Free energy of the lattice gas on the triangular lattice with two types of bond

The infinite triangular lattice has sites A, B and C in each cell (x,y). With a bare letter meaning cell 0, the bonds of type 1 are the translates of A–B, A–B(−1,0), A–B(0,−1), A–C, A–C(0,−1) and A–C(1,−1); those of type 2 are the translates of B–C, B–C(1,0) and B–C(1,−1). Each site holds n = 0 or 1 particles. The Boltzmann weight has a factor (6/5)^(nᵢnⱼ) for each bond of type 1, (1/3)^(nᵢnⱼ) for each bond of type 2 and 4^nᵢ for each site. Z sums these weights on a box of N sites with free boundaries. Bound p = lim (ln Z)/N, which is −βf per site.

Bounds are rounded outwards (lower ones down, upper ones up). Gaps and percentages come from the printed numbers.

Give the states 0, 1 independent probabilities (1/8, 7/8) on A; (6/13, 7/13) on B and C. By Gibbs–Bogoliubov, p is at least any state's entropy plus its mean log weight, here 0.58571 + (49/52) ln(6/5) + (49/169) ln(1/3) + 0.65064 ln 4, so p ≥ 1.3409.

Order the sites by y, then x, then letter, and write the weight as a product of one factor W per site, which depends on that site and on a few earlier ones, its shield. Summing over the last site turns its W into a number R(shield), and so on backwards, so each site multiplies Z by between min R and max R. Moving a positive factor from some sites in one W to their translates in another leaves p unchanged, and can make R more even. Each site is numbered 0, and its shield 1, 2, … is the first k of its list, but always includes those before the semicolon, with which it interacts.
A: B(−1,0), C(1,−1), C(0,−1), B(0,−1); C(2,−1), C(−1,0), B(1,−1), C(3,−1), C(−2,0), B(2,−1)
B: A, C(1,−1); B(−1,0), C(2,−1), B(1,−1), C(−1,0), C(3,−1), B(2,−1), C(−2,0), C(4,−1)
C: B, A, B(−1,0); C(−1,0), C(2,−1), C(−2,0), C(3,−1), B(−2,0), C(−3,0), B(1,−1)

With nothing moved, only the sites that interact with site 0 matter.
A: W = (6/5)^(n₀n₁ + n₀n₂ + n₀n₃ + n₀n₄) · 4^n₀, so R(0000) = 1 + 4 = 5, R(0001) = R(0010) = R(0100) = R(1000) = 1 + 24/5 = 29/5, R(0111) = R(1011) = R(1101) = R(1110) = 1 + 864/125 = 989/125, R(1111) = 1 + 5184/625 = 5809/625, and otherwise R = 169/25.
B: W = (6/5)^(n₀n₁) · (1/3)^(n₀n₂) · 4^n₀, so R(00) = 1 + 4 = 5, R(01) = 1 + 4/3 = 7/3, R(10) = 1 + 24/5 = 29/5, R(11) = 1 + 8/5 = 13/5.
C: W = (6/5)^(n₀n₂) · (1/3)^(n₀n₁ + n₀n₃) · 4^n₀, so R(000) = 1 + 4 = 5, R(001) = R(100) = 1 + 4/3 = 7/3, R(010) = 1 + 24/5 = 29/5, R(011) = R(110) = 1 + 8/5 = 13/5, R(101) = 1 + 4/9 = 13/9, R(111) = 1 + 8/15 = 23/15.
Hence 5 × 7/3 × 13/9 ≤ e^(3p) ≤ 5809/625 × 29/5 × 29/5, and 0.941 ≤ p ≤ 1.916.

At k = 2, move factors from 1 of A to 0 of B; 4 of A to 0 of B; 2 of A to 0 of C; 3 of A to 0 of C; 2 of B to 0 of C; 1 of C to 0 of B and 3 of C to 0 of B.
A: W = (6/5)^(n₀n₁ + n₀n₂ + n₀n₃ + n₀n₄) · 4^n₀ · (6/7)^(n₁ + n₂ + n₃ + n₄), so R(0000) = 1 + 4.000 = 5.000, R(0001) = R(0010) = R(0100) = R(1000) = 0.857 + 4.114 = 4.971, R(0111) = R(1011) = R(1101) = R(1110) = 0.6297 + 4.3527 ≈ 4.982, R(1111) = 0.540 + 4.477 = 5.017, and otherwise R = 4.967.
B: W = (6/5)^(n₀n₁) · (1/3)^(n₀n₂) · 4^n₀ · (7/6)^(2n₀) · (7/4)^n₂ · (5/9)^(2n₀), so R(00) = 1 + 1.680 = 2.680, R(01) = 1.750 + 0.980 = 2.730, R(10) = 1 + 2.016 = 3.016, R(11) = 1.750 + 1.176 = 2.926.
C: W = (6/5)^(n₀n₂) · (1/3)^(n₀n₁ + n₀n₃) · 4^n₀ · (7/6)^(2n₀) · (4/7)^n₀ · (9/5)^(n₁ + n₃), so R(000) = 1 + 28/9 = 37/9, R(001) = R(100) = 9/5 + 28/15 = 11/3, R(010) = 1 + 56/15 = 71/15, R(011) = R(110) = 9/5 + 56/25 = 101/25, R(101) = 81/25 + 28/25 = 109/25, R(111) = 81/25 + 168/125 = 573/125.
Hence, rounding outwards, 4.966 × 2.680 × 11/3 ≤ e^(3p) ≤ 5.017 × 3.017 × 71/15, and 1.295 ≤ p ≤ 1.424.

Next, arbitrary moved factors are optimized for each side separately, the lower one by a local search. The upper bound is then the Markov entropy decomposition, which replaces the entropy per site by that of a site given its shield. Gaps are relative to Δ = p − 1.2028, the gain over uniformly random states, which is 0.176 at the midpoint of the best bounds.
k | shield states | p ≥ | p ≤ | gap/Δ | time
2 | 28 | 1.360 | 1.402 | 24% | 0.2 s
3 | 32 | 1.372 | 1.385 | 7.4% | 0.2 s
4 | 48 | 1.3779 | 1.3798 | 1.1% | 0.2 s
5 | 96 | 1.3780 | 1.3796 | 0.91% | 0.2 s
6 | 192 | 1.37832 | 1.37918 | 0.49% | 0.2 s
7 | 384 | 1.37870 | 1.37884 | 0.080% | 0.4 s
8 | 768 | 1.37871 | 1.37883 | 0.068% | 0.8 s
9 | 1,536 | 1.378733 | 1.378801 | 0.039% | 2 s
10 | 3,072 | 1.378762 | 1.378774 | 0.0068% | 12 s

Adding B(1,−1) for A, C(3,−1) for B and C(3,−1) for C at k = 7 divides the gap by 6.1, while adding C(3,−1) for A, B(2,−1) for B and B(−2,0) for C at k = 8 removes 14% of it. The Bethe approximation, 1.37903, lies 0.15% of Δ above the best upper bound. At k = 7, the upper bound is 1.916 with nothing moved, 1.4067 with one-site factors, 1.37891 with pairs and 1.37884 with triples, as with all factors.

The local distribution that attains the k = 10 upper bound has, uncertified, ⟨nᵢnⱼ⟩ = 0.463 on type 1, ⟨nᵢnⱼ⟩ = 0.210 on type 2 and ⟨nᵢ⟩ = 0.642, against 0.471, 0.290 and 0.651 in the product state. With the weight 4^(nᵢ) changed to w^(nᵢ), w = 400/101 gives p ≤ 1.372389 and w = 101/25 gives p ≤ 1.385173. As p is convex in ln w, with slope ⟨nᵢ⟩, chords to p ≥ 1.378762 prove 0.6404 ≤ ⟨nᵢ⟩ ≤ 0.6444, averaged over sites.